A sum of squares for the XY model on a triangle with a tail

Each site has a spin ½ with Pauli matrices X, Y, Z, and a string is a product of these. Enclose the lowest eigenvalue E₀ of
  (a) H = 2X₁X₂ − 3X₁X₃ − 3X₂X₃ + 2X₃X₄ − 3Y₁Y₂ − 2Y₁Y₃ − 2Y₂Y₃ − 3Y₃Y₄
  (b) H = X₁X₂ + X₁X₃ + X₂X₃ + X₃X₄ − 2Y₁Y₂ − 2Y₁Y₃ + 3Y₂Y₃ − Y₃Y₄

Bounds are rounded outwards (lower ones down, upper ones up). Unless stated otherwise, percentages come from the rounded numbers as printed.

(a) Giving each term its own lowest eigenvalue, E₀ ≥ −20. The aim is to write the energy as a constant plus squares A†A, whose means cannot be negative. H is unchanged by the site permutation (1 2). Average the ground state over the group that this generates, and write ≃ between operators that then have equal means. Then H ≃ 2X₁X₂ − 6X₁X₃ + 2X₃X₄ − 3Y₁Y₂ − 4Y₁Y₃ − 3Y₃Y₄. In A†A, two strings with real coefficients leave a cross term only if they commute, and a relative factor i reverses that. Take
  A₁ = 4Y₁Y₂ − 5Y₁Y₃ + iZ₁Y₂X₃ + 2iY₁Z₃X₄ − Z₁Z₂
    A₁†A₁ = 47 − 40Y₂Y₃ − 8X₁X₃ + 8X₁X₂ + 20X₃X₄ − 4X₁Y₂Y₃X₄ − 2X₂X₃ − 4X₁Z₂Z₃X₄ ≃ 47 − 40Y₁Y₃ − 10X₁X₃ + 8X₁X₂ + 20X₃X₄ − 4Y₁X₂Y₃X₄ − 4Z₁X₂Z₃X₄
  A₂ = 4Y₁Y₃ − 10Y₂Y₃ − 4iX₁Y₂Z₃ − 6Z₂Z₃ − X₁X₄ + 6Y₂Y₄
    A₂†A₂ = 205 − 80Y₁Y₂ + 48Y₁Y₂Y₃Y₄ − 80X₁X₃ − 120X₂X₃ + 20X₁Y₂Y₃X₄ − 120Y₃Y₄ + 48X₁X₂ + 12X₁Z₂Z₃X₄ ≃ 205 − 80Y₁Y₂ + 48Y₁Y₂Y₃Y₄ − 200X₁X₃ + 20Y₁X₂Y₃X₄ − 120Y₃Y₄ + 48X₁X₂ + 12Z₁X₂Z₃X₄
Let W = 4A₁†A₁ + A₂†A₂, and compare it with the energy term by term:
operator | coefficient in W | in 40H
X₁X₂ | 4·8 + 48 = 80 | 80
X₁X₃ | 4·(−10) − 200 = −240 | −240
X₃X₄ | 4·20 = 80 | 80
Y₁Y₂ | −80 | −120
Y₁Y₃ | 4·(−40) = −160 | −160
Y₃Y₄ | −120 | −120
Y₁X₂Y₃X₄ | 4·(−4) + 20 = 4 | 0
Z₁X₂Z₃X₄ | 4·(−4) + 12 = −4 | 0
Y₁Y₂Y₃Y₄ | 48 | 0
1 | 4·47 + 205 = 393 | 0
So 40H ≃ W − 393 − 40Y₁Y₂ − 4Y₁X₂Y₃X₄ + 4Z₁X₂Z₃X₄ − 48Y₁Y₂Y₃Y₄. As ⟨W⟩ ≥ 0 and no string's mean exceeds 1 in size, E₀ ≥ (−393 − 40 − 4 − 4 − 48)/40 = −12.225.

For an upper bound, start from the state with X₁X₂ = X₃X₄ = −1, Y₁Y₂ = Y₃Y₄ = 1. With c = cos θ and s = sin θ, U = exp(iθG/2) has U†PU = cP + i·sPG if P anticommutes with G. Apply U for
  G = Y₂Z₃X₄, c₁ = 21/29, s₁ = 20/29
Only products of the fixed strings have nonzero means in the starting state, so ⟨X₁X₂⟩ = ⟨X₃X₄⟩ = −c₁ = −21/29, ⟨X₁X₃⟩ = ⟨X₂X₃⟩ = 0, ⟨Y₁Y₂⟩ = ⟨Y₃Y₄⟩ = 1, ⟨Y₁Y₃⟩ = ⟨Y₂Y₃⟩ = s₁ = 20/29. This gives ⟨H⟩ = 2·(−21/29) + 2·(−21/29) − 3 − 2·(20/29) − 2·(20/29) − 3 = −338/29 ≤ −11.6551.

Hence −12.225 ≤ E₀ ≤ −11.6551, a gap of 4.9% of the trial energy's depth below the spectrum's mean (at 0). Numerically (uncertified) E₀ ≈ −11.9303, so the lower bound has 52% of the slack. Of the unrounded lower bound's slack in the ground state, in shares rounded to add up, the squares in turn hold 19%, 37%, and the leftover terms 44%.

(b) Term by term, E₀ ≥ −12. Take
  A₁ = 3 + X₁X₂ + 2Y₂Y₃ − X₁X₄ − X₂X₄ − Z₃Z₄
    A₁² = 17 + 8X₁X₂ + 12Y₂Y₃ − 8X₁X₄ − 8X₂X₄ − 6Z₃Z₄ − 2X₁X₂Z₃Z₄ − 4X₁Y₂Y₃X₄
  A₂ = 1 − Y₁Y₂ − Y₁Y₃ + Y₂Y₃
    A₂² = 4 − 4Y₁Y₂ − 4Y₁Y₃ + 4Y₂Y₃
  A₃ = 4 + 2X₁X₃ + 2X₂X₃ + 2X₃X₄ − 2Y₃Y₄ + iY₂Z₃X₄
    A₃†A₃ = 33 + 16X₁X₃ + 16X₂X₃ + 16X₃X₄ − 16Y₃Y₄ + 8X₁X₂ + 8X₁X₄ + 4X₁Y₂Y₃X₄ + 8X₂X₄ + 8Z₃Z₄ + 4Y₂Y₃
Let W = A₁² + 8A₂² + A₃†A₃:
operator | in W | in 16H
X₁X₂ | 8 + 8 = 16 | 16
X₁X₃ | 16 | 16
X₂X₃ | 16 | 16
X₃X₄ | 16 | 16
Y₁Y₂ | 8·(−4) = −32 | −32
Y₁Y₃ | 8·(−4) = −32 | −32
Y₂Y₃ | 12 + 8·4 + 4 = 48 | 48
Y₃Y₄ | −16 | −16
X₁X₄ | −8 + 8 = 0 | 0
X₂X₄ | −8 + 8 = 0 | 0
Z₃Z₄ | −6 + 8 = 2 | 0
X₁X₂Z₃Z₄ | −2 | 0
X₁Y₂Y₃X₄ | −4 + 4 = 0 | 0
1 | 17 + 8·4 + 33 = 82 | 0
So 16H = W − 82 − 2Z₃Z₄ + 2X₁X₂Z₃Z₄. Thus E₀ ≥ (−82 − 2 − 2)/16 = −43/8 = −5.375.

For an upper bound, start from the uniform mixture with Y₁Y₂ = Y₃Y₄ = 1, Y₂Y₃ = −1. Apply U in turn for
  G = Y₂Z₃X₄, c₁ = 21/29, s₁ = 20/29
  G = X₂Z₃Y₄, c₂ = 4/5, s₂ = −3/5
Then ⟨X₁X₂⟩ = ⟨X₁X₃⟩ = 0, ⟨X₂X₃⟩ = s₂ = −3/5, ⟨X₃X₄⟩ = −s₁ = −20/29, ⟨Y₁Y₂⟩ = ⟨Y₃Y₄⟩ = c₂ = 4/5, ⟨Y₁Y₃⟩ = −c₁c₂ = −84/145, ⟨Y₂Y₃⟩ = −c₁ = −21/29. This gives ⟨H⟩ = −3/5 − 20/29 − 2·(4/5) − 2·(−84/145) + 3·(−21/29) − 4/5 = −682/145 ≤ −4.7034.

Hence −5.375 ≤ E₀ ≤ −4.7034, a gap of 14% of the trial energy's depth below the spectrum's mean (at 0). Numerically E₀ ≈ −5.2748, so the upper bound has 85% of the slack. The squares hold 50%, 1%, 28%, and the leftover terms 21%.